Freezing one spin at a time: a lower bound for a six-site cluster with 10 bonds in the Hubbard model

The six sites have one orbital each, and the 10 bonds are 1–2–3–4–5–6, 1–4, 1–5, 2–4, 2–5 and 3–5. The Hamiltonian is H = −t Σ hᵢⱼ + Σ εᵢnᵢ + U Σ nᵢ↑nᵢ↓, where hᵢⱼ = Σσ (c†ᵢσ cⱼσ + h.c.) hops along a bond. Here t = 1 and U = 2, so energies are in units of t. The site energy εᵢ is −2 on sites 2 and 4, and 0 elsewhere.

We bound E₀, the lowest energy of this finite lattice model with eight electrons, from below using only 6×6 matrices.

Bounds are rounded outwards (lower ones down, upper ones up), unless marked “about”. Gaps and percentages come from the printed numbers.

The one-electron levels are −4.797, −1, −0.665, 0, 0.720 and 1.741, so eight free electrons close a shell below a gap of 0.720. Minimizing the one-body part and the interaction separately gives about −8.92. From above, the best determinant found, which breaks spin symmetry with |n↑ − n↓| up to 0.57, gives −7.3403 and a numerical eigenvector of spin 0 over 225 determinants gives E₀ ≤ −7.7087, a correlation energy of 0.3684.

Every multiplet has a state with four electrons of each spin. Write H = H↑ + H↓, where H↑ has the up spins' one-body terms and half of the interaction. The down electrons don't move in H↑ (a Falicov–Kimball model), so its minimum is found by freezing them on four sites, raising those by 1, and filling the lowest four levels. H↓ has the same minimum. There are 15 patterns, in 8 symmetry classes, and all were bounded in interval arithmetic in <0.01 s. A bond is cut if just one of its ends holds a frozen electron.

frozen on | equivalent patterns | bonds cut | moving electrons there | energy ≥
{1, 3, 5, 6} | 1 | 6 | 2.15 | −4.2714
{1, 2, 5, 6} | 4 | 5 | 2.18 | −4.1401
{1, 2, 3, 5} | 2 | 5 | 2.26 | −4.0881
{1, 2, 4, 5} | 2 | 4 | 2.32 | −3.9486
{1, 2, 3, 6} | 2 | 7 | 2.44 | −3.8994
{1, 2, 4, 6} | 2 | 6 | 2.54 | −3.7209
{2, 4, 5, 6} | 1 | 6 | 2.73 | −3.6956
{1, 2, 3, 4} | 1 | 4 | 2.91 | −3.5236

With {1, 3, 5, 6} frozen, the filled levels are −4.484, −1, 0.213 and 1, and the next is 1.533. Before rounding, the filled levels add up to the table's first energy, so E₀ ≥ 2×(−4.2714) = −8.5428. That closes 31% of the distance from −8.92 to the upper bound and leaves 226% of the correlation energy.

Nothing yet makes the frozen and the moving electrons share one density, as the two spins do at Sᶻ = 0 in any multiplet. Adding Σ wᵢ(nᵢ↑ − nᵢ↓) to H↑ and subtracting it from H↓ leaves H unchanged, and keeps the halves mirror images. A moving electron now pays wᵢ and a frozen one −wᵢ. The table gives mean densities per spin and site for the pattern above, each rounded on its own, and tuned values of w, with w₁ = 0.

equivalent sites | frozen | moving | trial state | w
1, 3 | 1 | 0.59 | 0.60 | 0
2, 4 | 0 | 0.92 | 0.87 | 0.18
5 | 1 | 0.44 | 0.48 | −0.21
6 | 1 | 0.53 | 0.58 | −0.03

lowest patterns now | bonds cut | filled levels' sum ≥ | Σw over the pattern | energy ≥
{1, 2, 4, 5} | 4 | −3.7223 | 0.15 | −3.8723
{1, 2, 4, 6} | 6 | −3.5393 | 0.33 | −3.8693
{1, 2, 3, 6} | 7 | −3.7168 | 0.15 | −3.8668
{1, 2, 5, 6} | 5 | −3.9248 | −0.06 | −3.8648
{1, 2, 3, 5} | 5 | −3.8624 | −0.03 | −3.8324
{1, 3, 5, 6} | 6 | −4.0509 | −0.24 | −3.8109

So E₀ ≥ 2×(−3.8723) = −7.7446, and the gap shrinks by 96%, to 9.7% of the correlation energy. For other U and electron numbers N the same steps give:

U | N | a lowest pattern at w = 0 | bonds cut | E₀ ≥ | with tuned w | E₀ ≤ (determinant)
−4 | 8 | {1, 2, 4, 6} | 6 | −26.687 | −26.311 | −25.954
0.5 | 8 | {1, 3, 5, 6} | 6 | −11.813 | −11.545 | −11.508
4 | 8 | {1, 3, 5, 6} | 6 | −4.293 | −3.175 | −2.528
8 | 8 | {1, 3, 5, 6} | 6 | 3.991 | 5.239 | 5.927
16 | 8 | {1, 3, 5, 6} | 6 | 20.225 | 21.485 | 22.108
2 | 2 | {6} | 1 | −9.583 | −9.182 | −9.107
2 | 4 | {1, 6} | 4 | −11.411 | −10.340 | −10.053
2 | 6 | {1, 3, 5} | 7 | −11.883 | −9.947 | −9.362
2 | 10 | {1, 2, 3, 5, 6} | 4 | −3.480 | −3.082 | −2.912